Which operators carry a lower bound: 4 electrons in 5 orbitals of borirene with its C2–C3 bond stretched to 1.80 Å

Borirene (C₂H₃B, SMILES B1C=C1, with its heavy atoms numbered from the left), with its C2–C3 bond stretched from 1.35 to 1.80 Å. Bond lengths in Å: B–C2, B–C3 1.47; C3–H6 1.06. We keep 4 electrons in 5 atom-centred combinations of RHF/cc-pVDZ orbitals, and freeze the other 16. They are 1 = sp(C3→H6), 2 = s(H6), 3 = p(B), 4 = p(C2), 5 = p(C3).

Let a_p and b_p remove an up and a down electron from orbital p, and E_pq = a_p†a_q + b_p†b_q. Then H = Σ h_pq E_pq + ½ Σ (pq|rs) (E_pq E_rs − δ_qr E_ps) is defined by these rounded integrals, with h_pq = h_qp and (pq|rs) = (qp|rs) = (rs|pq). Any others are set to zero. That can drop small repulsion integrals, apart from their mean field, which we add to h. With that and the rounding, this H is only a model of the active space. Energies are in millihartree.
h11 = −1821, h22 = −1407, h33 = −939, h44 = −1058, h55 = −1576, h12 = −451, h34 = −127, h35 = −96, h45 = −38
(11|11) = 843, (11|22) = 521, (11|33) = 268, (11|44) = 253, (11|55) = 622, (22|22) = 816, (22|33) = 192, (22|44) = 198, (22|55) = 385, (33|33) = 504, (33|44) = 300, (33|55) = 300, (44|44) = 614, (44|55) = 268, (55|55) = 614
(12|12) = 15, (13|13) = 2, (15|15) = 77, (25|25) = 5, (34|34) = 5, (35|35) = 5, (45|45) = 2
(11|34) = 4, (11|35) = −20, (11|45) = −10, (22|12) = 19, (22|34) = 2, (22|35) = −8, (22|45) = −3, (33|12) = −6, (33|34) = −5, (33|35) = −5, (33|45) = 2, (44|12) = −2, (44|34) = −9, (44|35) = 5, (44|45) = −7, (55|12) = −11, (55|34) = 5, (55|35) = −9, (55|45) = −7
(13|15) = −10, (14|15) = −4, (15|25) = 4

E₀ is the lowest energy of this finite-basis H for 4 electrons with total spin 0. ⟨H⟩ is linear in the moments γ_pq = ⟨E_pq⟩ and Γ(pq|rs) = ⟨E_pq E_rs⟩ − δ_qr γ_ps, the spin-free one- and two-electron reduced density matrices (RDMs). As H is real, we can take the state to be real, with γ_pq = γ_qp and Γ(pq|rs) = Γ(rs|pq) = Γ(qp|sr). Minimizing ⟨H⟩ over all values of the moments that meet a chosen set of necessary conditions is a semidefinite program, and gives a lower bound (the variational 2-RDM method, or bootstrap).

Our operators are the excitations E_pq, the triplet excitations M_pq = √6 b_p†a_q, the singlet pairs S_pq = b_q a_p + b_p a_q, the triplet pairs T_pq = √6 a_q a_p, the hole pairs S† and T†, and c_p = √2 a_p and c†. The square roots only clear fractions. Averaging a state over all directions of its spin leaves γ and Γ unchanged, so we always do so, for trial states too. Then γ and Γ determine the averages of our operators' products. Normal ordering gives
⟨E_pq†E_rs⟩ = δ_pr γ_qs + Γ(qp|rs)
⟨M_pq†M_rs⟩ = 3δ_pr γ_qs − Γ(qp|rs) − 2Γ(qs|rp)
⟨S_pq†S_rs⟩ = Γ(pr|qs) + Γ(ps|qr)
⟨T_pq†T_rs⟩ = Γ(pr|qs) − Γ(ps|qr)
For holes, add 2δ_pq w_rs + 2δ_rs w_pq − δ_ps w_rq − δ_rq w_ps to each Γ(pq|rs), where w = δ − γ.

The N-representability conditions that we impose are:
- Sum rules, two for the number of electrons and one for the total spin: R = Σ γ_pp − 4, R_pq = Σ_r Γ(pq|rr) − 3γ_pq and V_pq = Σ_r Γ(pr|rq) are zero.
- Box bounds: 0 ≤ γ_pp ≤ 2, 0 ≤ Γ(pp|qq) ≤ 4, and any other γ is within ±1 and Γ within ±2.
- ⟨A†A⟩ ≥ 0 for each single operator A above.
- The square O†O has ⟨O†O⟩ ≥ 0 for every real combination O of the operators in a chosen basis, so that their moment matrix ⟨A†B⟩ is positive semidefinite. It has a block for each type of operator, and the constant 1 counts as type E. Complete blocks give the P (S, T), Q (S†, T†) and G (E, M) conditions.

This H is small enough to diagonalize, so we do that first. To make a trial state, we take the main kets of the exact lowest state, and optimize and round their amplitudes. This trial state, which we don't normalize, gives an upper bound. In its kets, pq creates the singlet pair a_p†b_q† + a_q†b_p†, and pp creates a_p†b_p†.
ψ = 100|12 45⟩ + 97|11 45⟩ + 77|11 34⟩ + 73|12 35⟩ + 70|11 35⟩ + 70|12 34⟩ + 69|22 45⟩ + 56|11 44⟩ + 53|11 33⟩ + 52|12 55⟩ + 51|22 35⟩ + 50|12 44⟩ + 49|12 33⟩ + 48|11 55⟩ + 45|22 34⟩ + 40|22 55⟩ + 32|22 33⟩ + 31|22 44⟩ + 6|15 24⟩ − 6|34 55⟩ + 4|15 23⟩ − 4|33 55⟩ − 4|44 55⟩
Its energy is U ≈ −4652.725, and its correlation energy, counted from the determinant of its most occupied natural orbitals, is 46. The orbitals hold 1.16, 0.84, 0.54, 0.73 and 0.73 electrons. By the gap we mean U minus the lower bound, and by a gain or loss a rise or fall of the lower bound. We also use E₀ to judge our progress and decide when to stop.

We start with all 111 operators in the basis. The bound is then −4654.767, and the gap is 2.042. Adding the T1 and T2 conditions as well, ⟨O†O + OO†⟩ ≥ 0 for every cubic O, would leave 0.038. The question is which of our operators the bound needs, if we let the gap grow to a limit of about 14. Choices are made before rounding, and ties or very near ties are broken arbitrarily. Gains, losses and computed bounds follow from the rounded gaps, so a very small gain or loss shows as zero. Moments, matrix entries, weights and other diagnostics are each rounded from unrounded values, so they can disagree in the last digits, or show as zero when small. Numbers are computed in floating point unless they are called proved. Proved bounds are rounded outwards, and the windows between them come from the printed numbers, as do percentages. By the minimizer we mean the optimal moments, taken near their analytic centre if they aren't unique.

Leaving aside the smallest blocks:
block | operators | gap without it | gap with no other block
E | 26 | 26.38 | 65.8
M | 25 | 4.50 | 94.5
S | 15 | 9.14 | 610
S† | 15 | 3.21 | 719
T | 10 | 2.347 | 1183
T† | 10 | 2.042 | 1198

The dual solution is a certificate: it writes ⟨H⟩ as the bound plus nonnegative terms, such as weighted squares. A term's slack is its value in ψ, so the slacks add up to the gap and show where the bound, or ψ, falls short. In a tight certificate, an operator's square can therefore have a large weight only if the operator nearly annihilates ψ. A certificate's split into squares isn't unique, so squares that we quote in different places can come from different splits.

These are some of the certificate's main squares:
weight | operator | slack
325 | E22 + 0.37 E12 + 0.28 E11 − 1.45 + … | 0.25
267 | E11 + 0.53 E55 − 0.49 E12 − 1.39 + … | 0.11
100 | S12† + 0.66 S11† + 0.54 S22† + 0.11 S55† + … | 0.08
53 | S12 − 0.81 S22 − 0.45 S11 − 0.24 S55 + … | 0.09
35 | M11 + 0.68 M21 + 0.47 M54 + 0.42 M44 + … | 0.13
The operator E11 − 1.2 E12 takes an electron from the antibonding combination of sp(C3→H6) and s(H6), φ1 − 1.2φ2 (where φ_p is orbital p), which holds only 0.016 electrons. So its square averages to only 0.056 in ψ, against 1.8 for E11 alone.
The operator S12† + 1.2 S11† puts an electron into the bonding combination of s(H6) and sp(C3→H6), φ2 + 1.2φ1, which already holds 1.98 electrons. So its square averages to only 0.039 in ψ, against 1.1 for S12† alone.
The operator S12 − 1.2 S22 takes an electron from the antibonding combination of sp(C3→H6) and s(H6), φ1 − 1.2φ2, which holds only 0.016 electrons. So its square averages to only 0.034 in ψ, against 1.1 for S12 alone.

Losses from leaving out sum rules instead: the R_pp → 0.000; the other R_pq → 0.000; the spin rules → 0.096; all but R → 0.255.

We first remove the whole of blocks T†, c and c†, which leaves a gap of 2.042. We then try removing each operator in turn, and drop E33, E44, M13, M14, M15, M23, M24, M25, M31, M32, M33, M41, M42, M51, M52, S13†, S14†, S15†, S23†, S24†, S25†, T13, T14, T15, T23, T24 and T25, which add little. That leaves a gap of 2.047. From here we remove one operator at a time. Removing an operator is like adding an infinite ε to its diagonal entry in the moment matrix. As ε grows, the bound falls at the rate Z, the operator's diagonal entry in the certificate's Gram matrix. But Z shrinks as other operators take over, at first over the range r = −Z/(dZ/dε). So Zr is a rough guide to the loss. It is usually too low, and far too low if the others can't take over fully. One extra solve gives Z and r for every operator, from the interior-point solver's Hessian on the central path at a barrier weight of gap/200. The first time, we try every removal by solving again. After that we try the four with the least Zr, five at random, and those that lost least when last tried. We take the one that loses least, and the tables show it with a random sample of the others that we tried.

Next we remove these, with the gap after each: E31 → 2.070; E25 → 2.088; E13 → 2.106.

With 61 operators left, the gap is 2.106. We try 15 removals, and show 6.
operator | Z | r | Zr | loss
E32 | 3.4 | 0.067 | 0.23 | 0.412
E52 | 4.8 | 0.015 | 0.072 | 0.127
M53 | 22 | 0.0082 | 0.18 | 1.01
S12† | 99 | 0.016 | 1.6 | 2.46
S33† | 0.32 | 0.041 | 0.013 | 0.073
T34 | 43 | 0.0020 | 0.086 | 0.114
We remove S33†, which puts a singlet pair into p(B). That makes the constant matter more: its loss rises from 1.10 to 2.03.

With 60 operators left, the gap is 2.179. We try 14 removals, and show 7.
operator | Z | r | Zr | loss
E41 | 2.2 | 0.031 | 0.068 | 0.123
E43 | 2.8 | 0.0058 | 0.016 | 0.121
E54 | 2.7 | 0.011 | 0.030 | 0.182
M55 | 8.0 | 0.0050 | 0.040 | 0.074
S24 | 23 | 0.022 | 0.51 | 0.593
S25 | 28 | 0.030 | 0.84 | 1.44
S34† | 0.28 | 0.069 | 0.019 | 0.149
We remove M55, which flips the spin in p(C3). That makes the constant matter more: its loss rises from 2.03 to 5.45.
The new minimizer has Γ(15|32) = −0.283 (−0.290 in ψ; coefficient 0 in ⟨H⟩) and Γ(23|52) = −0.238 (−0.246 in ψ; coefficient 0 in ⟨H⟩). For A = M12, B = M53, C = M22 and D = M55,
⟨A†A⟩ = 3γ22 − 2Γ(11|22) − Γ(12|21) = 0.8069
⟨A†B⟩ = −Γ(12|35) − 2Γ(15|32) = −0.0482, ⟨B†B⟩ = 3γ33 − 2Γ(33|55) − Γ(35|53) = 0.9603
⟨A†C⟩ = −3Γ(12|22) = −1.1674, ⟨B†C⟩ = −Γ(22|35) − 2Γ(23|52) = −0.0259, ⟨C†C⟩ = 3γ22 − 3Γ(22|22) = 1.705
⟨A†D⟩ = −Γ(12|55) − 2Γ(15|52) = −0.0099, ⟨B†D⟩ = 3γ35 − 3Γ(35|55) = 1.3299, ⟨C†D⟩ = −Γ(22|55) − 2Γ(25|52) = −0.0983, ⟨D†D⟩ = 3γ55 − 3Γ(55|55) = 1.859
So O = A + 0.86B + 0.66C − 0.6D has ⟨O†O⟩ = −0.0069, against 0.0058 in ψ.

With 59 operators left, the gap is 2.253. We try 11 removals, and show 7.
operator | Z | r | Zr | loss
E34 | 5.1 | 0.059 | 0.30 | 0.542
E41 | 1.7 | 0.027 | 0.046 | 0.091
E52 | 2.2 | 0.027 | 0.059 | 0.116
S14 | 14 | 0.033 | 0.46 | 0.598
S34† | 0.30 | 0.068 | 0.020 | 0.147
S44† | 0.40 | 0.041 | 0.016 | 0.166
T34 | 23 | 0.0032 | 0.074 | 0.066
We remove T34, which takes a triplet pair from p(B) and p(C2).
The new minimizer has Γ(34|53) = 0.2182 (0.2150 in ψ; coefficient 0 in ⟨H⟩) and Γ(35|53) = 0.218 (0.214 in ψ; coefficient 5 in ⟨H⟩, counting every term with this moment). For A = T34 and B = T35,
⟨A†A⟩ = Γ(33|44) − Γ(34|43) = 0
⟨A†B⟩ = Γ(33|45) − Γ(34|53) = −0.0041, ⟨B†B⟩ = Γ(33|55) − Γ(35|53) = 0
So O = A + B has ⟨O†O⟩ = −0.0082, against 0.0025 in ψ.

Next we remove these, with the gap after each: E52 → 2.469; S35† → 2.556.

With 56 operators left, the gap is 2.556. We try 10 removals, and show 7.
operator | Z | r | Zr | loss
E11 | 279 | 0.0062 | 1.7 | 12.94
S24 | 19 | 0.046 | 0.87 | 0.77
S12† | 118 | 0.029 | 3.4 | 4.49
S34† | 0.24 | 0.088 | 0.021 | 0.108
S44† | 0.39 | 0.051 | 0.020 | 0.079
S45† | 0.26 | 0.093 | 0.024 | 0.121
T35 | 8.4 | 0.0023 | 0.019 | 0.358
We remove S44†, which puts a singlet pair into p(C2).

With 55 operators left, the gap is 2.635. We try 11 removals, and show 9.
operator | Z | r | Zr | loss
E41 | 1.6 | 0.015 | 0.024 | 0.208
E51 | 0.55 | 0.076 | 0.042 | 0.153
M44 | 18 | 0.0071 | 0.13 | 0.40
S23 | 33 | 0.051 | 1.7 | 2.84
S12† | 117 | 0.028 | 3.3 | 4.42
S34† | 0.031 | 1.7 | 0.053 | 0.092
S45† | 0.030 | 1.0 | 0.030 | 0.051
T35 | 7.5 | 0.0025 | 0.019 | 0.279
T45 | 3.2 | 0.0052 | 0.017 | 0.333
We remove S45†, which puts a singlet pair into p(C2) and p(C3).
The new minimizer has Γ(15|15) = −0.032 (−0.017 in ψ; coefficient 77 in ⟨H⟩) and Γ(15|25) = −0.028 (−0.015 in ψ; coefficient 8 in ⟨H⟩). For A = S11†, B = S12†, C = S55† and D = S45†,
⟨A†A⟩ = 4 − 4γ11 + 2Γ(11|11) = 0.54000
⟨A†B⟩ = −2γ12 + 2Γ(11|12) = −0.77491, ⟨B†B⟩ = 2 − γ11 − γ22 + Γ(11|22) + Γ(12|21) = 1.13500
⟨A†C⟩ = 2Γ(15|15) = −0.0645, ⟨B†C⟩ = 2Γ(15|25) = −0.0564, ⟨C†C⟩ = 4 − 4γ55 + 2Γ(55|55) = 1.290
⟨A†D⟩ = 2Γ(14|15) = 0.0065, ⟨B†D⟩ = Γ(14|25) + Γ(15|24) = 0.0164, ⟨C†D⟩ = −2γ45 + 2Γ(45|55) = −0.853, ⟨D†D⟩ = 2 − γ44 − γ55 + Γ(44|55) + Γ(45|54) = 1.34
So O = A + 0.69B + 0.12C + 0.06D has ⟨O†O⟩ = −0.00057, against 0.0072 in ψ.

With 54 operators left, the gap is 2.686. We try 9 removals, and show 7.
operator | Z | r | Zr | loss
E41 | 1.4 | 0.016 | 0.022 | 0.172
M21 | 24 | 0.014 | 0.34 | 1.80
S22 | 56 | 0.0064 | 0.36 | 0.97
S35 | 50 | 0.011 | 0.55 | 40.1
S34† | 0.024 | 1.6 | 0.038 | 0.077
T35 | 6.1 | 0.0029 | 0.018 | 0.229
T45 | 3.4 | 0.0048 | 0.016 | 0.294
We remove S34†, which puts a singlet pair into p(B) and p(C2).

With 53 operators left, the gap is 2.763. We try 10 removals, and show 7.
operator | Z | r | Zr | loss
E32 | 0.56 | 0.049 | 0.027 | 0.184
E41 | 2.0 | 0.018 | 0.036 | 0.138
E51 | 0.38 | 0.056 | 0.021 | 0.055
S23 | 32 | 0.051 | 1.6 | 2.76
S45 | 18 | 0.0057 | 0.10 | 0.53
S55† | 1.0 | 3.4 | 3.4 | 4.30
T45 | 2.8 | 0.0058 | 0.016 | 0.24
We remove E51, which moves an electron from sp(C3→H6) to p(C3).

With 52 operators left, the gap is 2.818. We try 10 removals, and show 8.
operator | Z | r | Zr | loss
E41 | 1.1 | 0.021 | 0.023 | 0.27
M43 | 12 | 0.0091 | 0.11 | 0.43
S11 | 20 | 0.012 | 0.24 | 48.5
S15 | 37 | 0.046 | 1.7 | 1.99
S55† | 0.91 | 4.0 | 3.6 | 6.00
T12 | 84 | 0.00035 | 0.029 | 0.64
T35 | 6.0 | 0.0033 | 0.020 | 0.25
T45 | 2.8 | 0.0059 | 0.017 | 0.34
We remove T35, which takes a triplet pair from p(B) and p(C3). That makes the constant matter more: its loss rises from 5.90 to 9.90.
The new minimizer has Γ(13|25) = 0.14 (0.01 in ψ; coefficient 0 in ⟨H⟩), Γ(15|23) = −0.05 (0.01 in ψ; coefficient 0 in ⟨H⟩), Γ(11|22) = 0.57, Γ(12|21) = 0.57, Γ(33|55) = 0.22 and Γ(35|53) = 0.22. For O = T12 − T35,
⟨O†O⟩ = [Γ(11|22) − Γ(12|21)] + [Γ(33|55) − Γ(35|53)] − 2[Γ(13|25) − Γ(15|23)] = 0.00 + 0.00 − 0.38 = −0.38, against 0.001 in ψ.

Next we remove E32, which leaves a gap of 3.08.

With 50 operators left, the gap is 3.08. We try 11 removals, and show 8.
operator | Z | r | Zr | loss
E14 | 16 | 0.035 | 0.56 | 0.90
E15 | 38 | 0.077 | 2.9 | 2.47
E41 | 2.4 | 0.033 | 0.079 | 0.07
E43 | 12 | 0.0061 | 0.073 | 0.26
E54 | 7.7 | 0.011 | 0.085 | 0.30
S34 | 58 | 0.015 | 0.87 | 1.28
S45 | 14 | 0.0041 | 0.057 | 0.66
T12 | 82 | 0.00040 | 0.033 | 0.42
We remove E41, which moves an electron from sp(C3→H6) to p(C2).
The new minimizer has Γ(15|24) = 0.038 (0.009 in ψ; coefficient 0 in ⟨H⟩) and Γ(15|51) = −0.464 (−0.443 in ψ; coefficient 77 in ⟨H⟩). For A = E15, B = E42, C = E23 and D = E41,
⟨A†A⟩ = γ55 + Γ(15|51) = 0.272
⟨A†B⟩ = Γ(15|24) = 0.038, ⟨B†B⟩ = γ22 + Γ(24|42) = 0.504
⟨A†C⟩ = Γ(15|32) = −0.284, ⟨B†C⟩ = Γ(23|24) = 0.007, ⟨C†C⟩ = γ33 + Γ(23|32) = 0.308
⟨A†D⟩ = Γ(14|15) = 0.014, ⟨B†D⟩ = γ12 + Γ(14|42) = 0.614, ⟨C†D⟩ = Γ(14|23) = 0.002, ⟨D†D⟩ = γ11 + Γ(14|41) = 0.768
So O = A − B + 0.9C + 0.8D has ⟨O†O⟩ = −0.040, against 0.031 in ψ.

With 49 operators left, the gap is 3.15. We try 12 removals, and show 7.
operator | Z | r | Zr | loss
E43 | 10 | 0.0061 | 0.061 | 0.29
E45 | 7.9 | 0.010 | 0.079 | 0.46
E54 | 7.0 | 0.010 | 0.070 | 0.27
E55 | 66 | 0.017 | 1.1 | 70.3
M43 | 11 | 0.011 | 0.12 | 0.42
S12 | 61 | 0.017 | 1.0 | 5.30
T12 | 79 | 0.00041 | 0.032 | 0.85
We remove E54, which moves an electron from p(C2) to p(C3).

Next we remove these, with the gap after each: E43 → 3.55; M54 → 3.75.

With 46 operators left, the gap is 3.75. We try 17 removals, and show 6.
operator | Z | r | Zr | loss
E14 | 5.0 | 0.17 | 0.85 | 1.78
E42 | 0.45 | 2.7 | 1.2 | 1.58
E53 | 22 | 0.11 | 2.4 | 7.97
M22 | 11 | 0.018 | 0.20 | 0.63
M34 | 4.2 | 0.25 | 1.1 | 1.61
S22† | 17 | 0.021 | 0.36 | 0.91
We remove M22, which flips the spin in s(H6).
The new minimizer has Γ(22|44) = 0.577 (0.600 in ψ) and Γ(24|42) = −0.329 (−0.321 in ψ; coefficient 0 in ⟨H⟩). For A = M12, B = M43, C = M44 and D = M22,
⟨A†A⟩ = 3γ22 − 2Γ(11|22) − Γ(12|21) = 0.812
⟨A†B⟩ = −Γ(12|34) − 2Γ(14|32) = 0.0059, ⟨B†B⟩ = 3γ33 − 2Γ(33|44) − Γ(34|43) = 0.976
⟨A†C⟩ = −Γ(12|44) − 2Γ(14|42) = 0.0101, ⟨B†C⟩ = 3γ34 − 3Γ(34|44) = 1.3387, ⟨C†C⟩ = 3γ44 − 3Γ(44|44) = 1.853
⟨A†D⟩ = −3Γ(12|22) = −1.167, ⟨B†D⟩ = −Γ(22|34) − 2Γ(23|42) = 0.035, ⟨C†D⟩ = −Γ(22|44) − 2Γ(24|42) = 0.081, ⟨D†D⟩ = 3γ22 − 3Γ(22|22) = 1.701
So O = A + B − 0.75C + 0.7D has ⟨O†O⟩ = −0.017, against 0.0068 in ψ.

Next we remove these, with the gap after each: M43 → 5.19; S22† → 6.05.

With 43 operators left, the gap is 6.05. We try 9 removals, and show 8.
operator | Z | r | Zr | loss
E42 | 0.59 | 1.7 | 1.0 | 1.59
E45 | 0.70 | 0.37 | 0.26 | 1.60
E53 | 25 | 0.27 | 6.8 | 16.12
S22 | 33 | 0.030 | 1.0 | 11.89
S24 | 30 | 0.068 | 2.0 | 8.26
S35 | 59 | 0.30 | 18 | 60.4
T12 | 63 | 0.0010 | 0.063 | 1.49
T45 | 2.4 | 0.016 | 0.038 | 1.49
We remove T12, which takes a triplet pair from sp(C3→H6) and s(H6).
The new minimizer has Γ(14|25) = 0.51 (0.01 in ψ; coefficient 0 in ⟨H⟩), Γ(11|22) = 0.56, Γ(12|21) = 0.56, Γ(15|24) = −0.10, Γ(44|55) = 0.41 and Γ(45|54) = 0.40. For O = T12 − T45,
⟨O†O⟩ = [Γ(11|22) − Γ(12|21)] + [Γ(44|55) − Γ(45|54)] − 2[Γ(14|25) − Γ(15|24)] = 0.00 + 0.01 − 1.22 = −1.21, against less than 0.01 in ψ.

Next we remove T45, which leaves a gap of 7.54.

With 41 operators left, the gap is 7.54. We try 8 removals, and show 5.
operator | Z | r | Zr | loss
E24 | 13 | 0.12 | 1.6 | 1.20
E42 | 0.53 | 0.32 | 0.17 | 0.10
E45 | 0.70 | 0.17 | 0.12 | 1.31
M34 | 4.9 | 0.34 | 1.7 | 3.22
S11† | 59 | 0.071 | 4.2 | 10.71
We remove E42, which moves an electron from s(H6) to p(C2).
The new minimizer has Γ(15|24) = 0.23 (0.01 in ψ; coefficient 0 in ⟨H⟩), Γ(23|24) = 0.11 (0.00 in ψ; coefficient 0 in ⟨H⟩), γ22 = 0.83, γ33 = 0.54, γ55 = 0.73, Γ(15|32) = −0.273, Γ(15|51) = −0.47, Γ(23|32) = −0.24 and Γ(24|42) = −0.31. For O = E15 + 0.8 E23 − 0.5 E42,
⟨O†O⟩ = [γ55 + Γ(15|51)] + 0.64[γ33 + Γ(23|32)] + 0.25[γ22 + Γ(24|42)] + 1.6Γ(15|32) − Γ(15|24) − 0.8Γ(23|24) = 0.260 + 0.192 + 0.130 − 0.437 − 0.230 − 0.088 = −0.173, against 0.14 in ψ.

With 40 operators left, the gap is 7.64. We try 9 removals, and show 8.
operator | Z | r | Zr | loss
E14 | 4.7 | 0.15 | 0.71 | 1.71
E24 | 12 | 0.13 | 1.6 | 1.35
E45 | 0.62 | 0.19 | 0.12 | 1.23
E55 | 76 | 0.092 | 7.0 | 91.5
S11 | 30 | 0.032 | 1.0 | 72.1
S22 | 22 | 0.015 | 0.33 | 10.30
S34 | 92 | 0.15 | 14 | 53.2
S45 | 41 | 0.19 | 7.8 | 25.4
We remove E45, which moves an electron from p(C3) to p(C2).
The new minimizer has Γ(22|45) = 0.33 (0.54 in ψ; coefficient −6 in ⟨H⟩). For A = E22, B = E21, C = E45 and D = 1,
⟨A†A⟩ = γ22 + Γ(22|22) = 1.086
⟨A†B⟩ = γ12 + Γ(12|22) = 1.339, ⟨B†B⟩ = γ11 + Γ(12|21) = 1.71
⟨A†C⟩ = Γ(22|45) = 0.326, ⟨B†C⟩ = Γ(12|45) = 0.73, ⟨C†C⟩ = γ55 + Γ(45|54) = 1.13
⟨A†D⟩ = γ22 = 0.826, ⟨B†D⟩ = γ12 = 0.96, ⟨C†D⟩ = γ45 = 0.64, ⟨D†D⟩ = 1
So O = A − 0.7B + 0.4C − 0.3D has ⟨O†O⟩ = −0.074, against 0.14 in ψ.

With 39 operators left, the gap is 8.87. We try 17 removals, and show 6.
operator | Z | r | Zr | loss
E14 | 4.4 | 0.30 | 1.3 | 3.46
E23 | 41 | 0.29 | 12 | 4.68
E53 | 16 | 0.53 | 8.5 | 15.50
M12 | 50 | 0.084 | 4.2 | 2.87
M35 | 5.1 | 0.57 | 2.9 | 5.32
S11 | 28 | 0.035 | 1.0 | 73.5
We remove M12, which moves an electron from s(H6) to sp(C3→H6) and flips its spin. That makes S12 matter more: its loss rises from 7.36 to 19.2.
The new minimizer has Γ(14|52) = 0.14 (−0.31 in ψ; coefficient 0 in ⟨H⟩). For A = M12, B = M45, C = M11 and D = M44,
⟨A†A⟩ = 3γ22 − 2Γ(11|22) − Γ(12|21) = 0.76
⟨A†B⟩ = −Γ(12|54) − 2Γ(14|52) = −0.43, ⟨B†B⟩ = 3γ55 − 2Γ(44|55) − Γ(45|54) = 0.96
⟨A†C⟩ = 3γ12 − 3Γ(11|12) = 1.14, ⟨B†C⟩ = −Γ(11|45) − 2Γ(14|51) = 0.00, ⟨C†C⟩ = 3γ11 − 3Γ(11|11) = 1.69
⟨A†D⟩ = −Γ(12|44) − 2Γ(14|42) = −0.01, ⟨B†D⟩ = 3γ45 − 3Γ(44|45) = 1.30, ⟨C†D⟩ = −Γ(11|44) − 2Γ(14|41) = −0.04, ⟨D†D⟩ = 3γ44 − 3Γ(44|44) = 1.94
So O = A + 0.9B − 0.6C − 0.5D has ⟨O†O⟩ = −0.70, against 0.13 in ψ.

Every removal that we try now would take the gap past our limit, so we stop. A check of all the removals shows that the cheapest, of E24, would raise it to 14.53. We end with these 38 operators, for which the bound is −4664.47 and the gap is 11.74:
Complete blocks: S
Block E: 1, E11, E12, E14, E15, E21, E22, E23, E24, E34, E35, E53, E55
Block M: M11, M21, M34, M35, M44, M45, M53
Block S†: S11†, S12†, S55†

Losses don't add. Two operators that can stand in for each other lose more together than the sum, and two that need each other lose less. We try a random 40 of the 442 pairs that share an orbital or a block. These are the three that lose most relative to the sum, the two that lose least, and three more at random:
A | B | without A | without B | without both
E12 | S15 | 43.1 | 26.2 | 170.8
E15 | M35 | 3.24 | 4.03 | 6.89
E21 | S12 | 15.71 | 19.2 | 123.2
E34 | S23 | 16.19 | 43.4 | 139.7
E53 | M53 | 19.8 | 3.94 | 20.6
M35 | S34 | 4.03 | 69.5 | 78.5
S12 | S22 | 19.2 | 23.4 | 28.3
S13 | S23 | 63.3 | 43.4 | 73.5

The sum-of-squares certificate for the conditions that we chose, rounded to rational numbers and verified in exact arithmetic, proves E₀ ≥ −4664.47. These are some of its main squares:
weight | operator | slack
370 | E22 + 0.53 E11 + 0.23 E12 − 1.57 + … | 1.2
262 | E11 − 0.47 E12 + 0.44 E55 − 1.25 + … | 0.9
116 | S24 − 0.68 S14 − 0.07 S13 − 0.06 S25 + … | 0.9
107 | S25 − 0.75 S15 − 0.31 S13 + … | 1.4
97 | S12 − 0.94 S22 − 0.38 S11 − 0.03 S55 | 0.3
48 | M11 + 0.98 M21 + 0.32 M53 + 0.2 M34 + … | 0.6
The sum E11 + E22 counts the electrons in sp(C3→H6) and s(H6) together, and that number fluctuates much less than its parts: its variance is 0.0025 in ψ, against 0.41 for E22 alone.

With the trial state, we have proved −4664.47 ≤ E₀ ≤ −4652.72, a window of 11.75, or 26% of ψ's correlation energy. Our earlier diagonalization gave E₀ ≈ −4652.76, so the lower bound is off by 11.71 and the upper by 0.04.